Two coupled potential curves

(a) A particle on the line with two internal states has H = −d²/dx² + [[V₁, C], [C, V₂]] (ħ²/2m = 1), with V₁ = 4x², V₂ = x² − 6x + 1 and C = x/2. Enclose its lowest energy E₀.
(b) As in (a), with C = 5x.

Bounds are rounded outwards (lower ones down, upper ones up). Gaps and percentages come from the rounded numbers as printed.

(a) Each channel obeys −d²/dx² ≥ W′ − W² with a W of its own. So with Uᵢ = Vᵢ + Wᵢ′ − Wᵢ², H ≥ E if U₁ > E and (U₁ − E)(U₂ − E) ≥ C² everywhere.

Take W₁ = W₂ = 5x/6 − 5/2, and E = −29/4. Then
  U₁ − E = 119x²/36 + 25x/6 + 11/6 = (119/36)(x + 75/119)² + 743/1428
  U₂ − E = 11x²/36 − 11x/6 + 17/6
  (U₁ − E)(U₂ − E) − C² = 1309x⁴/1296 − 517x³/108 + 55x²/27 + 76x/9 + 187/36 = (x − 3)²[(1309/1296)(x + 75/119)² + 6269/51408] + (1/16)(x + 1)² + 61/144
so E₀ ≥ −29/4 = −7.25.

Take W₁ = −1 and W₂ = x − 3, and E = −177/25. Then
  U₁ − E = 4x² + 152/25
  U₂ − E = 2/25
  (U₁ − E)(U₂ − E) − C² = 7x²/100 + 304/625
so E₀ ≥ −177/25 = −7.08.

Upper bound. Put exp(−a(x − bᵢ)²/2) in channel i, with overlap exp(−a(b₁ − b₂)²/4). For a = 1, b₁ = 3 and b₂ = 3, the channels' energies are 1/2 + 2 + 36 = 77/2 and 1/2 + 1/2 − 8 = −7, and their coupling is 3/2. So E₀ ≤ 63/4 − √((91/4)² + 9/4) = 63/4 − √8317/4 < −7.04939.

So −7.08000 ≤ E₀ ≤ −7.04939, a gap of 3.1% of the height above the lower adiabatic curve's minimum (1.00). Numerically (uncertified) E₀ ≈ −7.050396. On the same scale the lower bounds −7.25000 and −7.08000 miss it by 20% and 3.0%, and the upper by 0.10%.

(b) Take W₁ = W₂ = 3x/4 − 5/2, and E = −145/12. Then
  U₁ − E = 55x²/16 + 15x/4 + 79/12 = (55/16)(x + 6/11)² + 367/66
  U₂ − E = 7x²/16 − 9x/4 + 91/12
  (U₁ − E)(U₂ − E) − C² = 385x⁴/256 − 195x³/32 − 431x²/96 + 109x/8 + 7189/144 = (x − 10/3)²[(385/256)(x + 302/231)² + 2003/1386] + (x − 89/54)² + 3775/1458
so E₀ ≥ −145/12 > −12.084.

Take W₁ = x/2 − 8/5 and W₂ = 9x/10 − 3, and E = −119/10. Then
  U₁ − E = 15x²/4 + 8x/5 + 246/25 = (15/4)(x + 16/75)² + 3626/375
  U₂ − E = 19x²/100 − 3x/5 + 24/5
  (U₁ − E)(U₂ − E) − C² = 57x⁴/80 − 973x³/500 − 7613x²/1250 + 222x/125 + 5904/125 = (57/80)(x² − 1946x/1425 − 32/5)² + (236927/150000)(x − 240/71)² + 115277x²/950000
so E₀ ≥ −119/10 = −11.9.

For a = 1, b₁ = 16/5 and b₂ = 17/5, the channels' energies are 1/2 + 2 + 1024/25 = 2173/50 and 1/2 + 1/2 − 196/25 = −171/25, and their coupling is 33e^(−1/100)/2. So E₀ ≤ 1831/100 − √((503/20)² + 1089e^(−1/50)/4) < −11.679.

So −11.900 ≤ E₀ ≤ −11.679, a gap of 21% of the height above the lower adiabatic curve's minimum (1.06). Numerically (uncertified) E₀ ≈ −11.6879. On the same scale the lower bounds −12.084 and −11.900 miss it by 37% and 20%, and the upper by 0.84%.